Low levels of the attractive Hellmann potential, bounded by tangent power laws

In the continuum in three dimensions, H = −½∇² + V(r) in atomic units, with V(r) = −(1 + 10e^(−0.2r))/r. A level (n,ℓ) has n radial nodes and angular momentum ℓ. Bound (0,0), (0,1), (1,0), (0,2), (1,1), (2,0), (1,2), (0,4) and (3,0), with errors relative to each level's binding energy.

Bounds are rounded outwards (lower ones down, upper ones up). Errors and gaps come from the printed numbers.

Here V′ = 1/r² + 2(5 + r)e^(−0.2r)/r² is positive, and V″ = −2/r³ − 0.4(50 + 10r + r²)e^(−0.2r)/r³. If V is a convex function of h(r), each tangent c + a h lies below V and bounds every level from below, by min–max. Concavity gives upper bounds. Any contact radius t is valid. The tables round the best t, and give the tangent's a and c, the level in the potential a h, and the bound that results. Errors are measured from the middle of the node count's intervals, in the last table.

For h = −1/r, rV″ + 2V′ = −0.4e^(−0.2r) is negative, so V is concave in h. Then a = 1 + 2(5 + t)e^(−0.2t) and c = 2e^(−0.2t). The Coulomb levels give E ≤ c − 0.5a²/N², with N = n + ℓ + 1. This is best where t³V′ = t + 2t(5 + t)e^(−0.2t) equals N².
level | N | t | a | c | level of a h | upper | error
(0,0) | 1 | 0.091 | 10.9983638 | 1.96393 | −60.48200 | −58.5180 | 0.015%
(0,1) | 2 | 0.36 | 10.97529 | 1.8611 | −15.0571 | −13.196 | 0.13%
(1,0) | 2 | 0.36 | 10.97529 | 1.8611 | −15.0571 | −13.196 | 0.26%
(0,2) | 3 | 0.83 | 10.8766 | 1.6941 | −6.5722 | −4.878 | 0.47%
(1,1) | 3 | 0.83 | 10.8766 | 1.6941 | −6.5722 | −4.878 | 1.1%
(2,0) | 3 | 0.83 | 10.8766 | 1.6941 | −6.5722 | −4.878 | 1.4%
(1,2) | 4 | 1.51 | 10.6262 | 1.4787 | −3.5286 | −2.049 | 3.3%
(0,4) | 5 | 2.5 | 10.098 | 1.2131 | −2.0394 | −0.826 | 3.6%
(3,0) | 4 | 1.51 | 10.6262 | 1.4787 | −3.5286 | −2.04 | 5.6%

From below, V ≥ −11/r gives E ≥ −60.5/N²: −60.5 for (0,0), −15.2 for (0,1), −15.2 for (1,0), −6.73 for (0,2), −6.73 for (1,1), −6.73 for (2,0), −3.79 for (1,2), −2.42 for (0,4) and −3.79 for (3,0).

A validated node count gives the true levels. They are shown with the gap between the best bounds above, the uncertified mean radius, and the local power 1 + rV″/V′ there:
level | E between | envelope gap | ⟨r⟩ | power
(0,0) | −58.52696 and −58.52694 | 3.4% | 0.136 | −1.00
(0,1) | −13.2129 and −13.2128 | 15% | 0.456 | −1.01
(1,0) | −13.2298 and −13.2297 | 15% | 0.547 | −1.01
(0,2) | −4.9013 and −4.9012 | 38% | 0.968 | −1.03
(1,1) | −4.9324 and −4.9323 | 38% | 1.15 | −1.04
(2,0) | −4.9479 and −4.9478 | 37% | 1.24 | −1.04
(1,2) | −2.1194 and −2.1193 | 82% | 1.99 | −1.10
(0,4) | −0.8569 and −0.8568 | 186% | 2.75 | −1.18
(3,0) | −2.161 and −2.160 | 81% | 2.27 | −1.13

Of the eight steps between these levels in order of energy, the envelopes prove (0,0) < (1,0), (0,1) < (2,0) and (0,2) < (3,0). Concavity in −1/r itself (Baumgartner–Grosse–Martin) puts (1,0) below (0,1), (1,1) below (0,2) and (2,0) below (1,1), in fact by 0.017, 0.031 and 0.016.